The transverse-field Ising model on a pair of butterflies linked at the bodies, at Γ = 1.5

With Pauli matrices on 8 sites, H = C − Γ Σ Xᵢ and C = Σ J ZᵢZⱼ over 12 bonds:
J = 1 on 1–2, 1–3, 1–4, 1–5, 2–3, 2–4, 2–6, 5–6, 5–7, 5–8, 6–7, 6–8
Bound the lowest energy E₀.

Bounds are rounded outwards (lower ones down, upper ones up), and the values g(b) are rounded down before they are summed. Errors come from the printed bounds.

C is least, −8, in 2 configurations, such as {3,4,5,6} down, which frustrates 1–2, 5–6. So −8 − 8×1.5 = −20 ≤ E₀ ≤ −12, the energy with every X = 1. Give each site half of its bonds' energy, of size at most ½Σ|J|. Xᵢ anticommutes with that, so E₀ ≥ −4×√(1.5² + 1²) − 4×√(1.5² + 2²) ≥ −17.212. That ignores frustration. Sharing out only 0.85C, and bounding the rest by C's minimum, E₀ ≥ −0.15×8 − 4×√(1.5² + 0.85²) − 4×√(1.5² + 1.7²) ≥ −17.166.

No off-diagonal element is positive, so E₀ ≥ min Hψ/ψ over configurations, for any ψ > 0 (Barta). Take ψ = r^(C/2) with r = 0.771. If flipping site i raises C by 2bᵢ, then Hψ/ψ = Σ g(bᵢ) with g(b) = −b/2 − 1.5×0.771ᵇ, which is at least −2.531 at b = 4, −1.892 at 2, −1.5 at 0, −1.524 at −2, −2.245 at −4. The worst configuration at each value of C:
C | configurations | down spins of the worst | Hψ/ψ
−8 | 2 | {3,4,5,6} | 8g(2) ≥ −15.136
−4 | 74 | {3,4,5} | g(4) + 3g(2) + 3g(0) + g(−2) ≥ −14.231
0 | 116 | {1,2} | 4g(2) + 4g(−2) ≥ −13.664
4 | 52 | {3,4} | 2g(2) + 2g(0) + 2g(−2) + 2g(−4) ≥ −14.322
8 | 10 | {3} | g(2) + 5g(−2) + 2g(−4) ≥ −14.002
12 | 2 | {} | 4g(−2) + 4g(−4) ≥ −15.076
So Barta's bound is E₀ ≥ −15.136.

The eigenvector certifies −13.61435 ≤ E₀ ≤ −13.61434. It has mean X ≈ 0.88, and weight ≈ 0.098 on the 2 minima of C. Optimized Barta and Rayleigh bounds, with sizes counted after symmetry, and errors from that upper end relative to the 1.61434 that it gains below −12:
  log ψ ∝ C (1 parameter): −15.125 (94%) and −13.556 (3.6%)
  a weight per bond (3 parameters): −14.439 (51%) and −13.573 (2.6%)
  + ZᵢZⱼ at distance 2 (6 parameters): −13.897 (18%) and −13.6109 (0.21%)
  + all ZᵢZⱼ (7 parameters): −13.773 (9.8%) and −13.61349 (0.053%)
  + any function of each bᵢ (9 parameters): −13.678 (3.9%) and −13.61409 (0.015%)
Minimizing ⟨H⟩ subject only to ⟨O†O⟩ ≥ 0 needs no enumeration. It gives −13.754 (8.7%; 23 moments) with O spanned by 1 and single Paulis, −13.754 (8.7%; 39 moments) with bond ZZ too and −13.6163 (0.12%; 162 moments, 0.1 s) with all bond strings.

The two simple lower bounds at other fields, each retuned, with wC shared out among the sites and the rest bounded by C's minimum:
Γ | w | anticommutation ≥ | r | Barta ≥ | E₀ ≤
0.25 | 0.15 | −9.53 | 0.5 | −8.50 | −8.12
1 | 0.55 | −14.12 | 0.708 | −12.02 | −10.36
3 | 1 | −27.08 | 0.8623 | −25.85 | −24.87
10 | 1 | −81.00 | 0.9527 | −80.63 | −80.28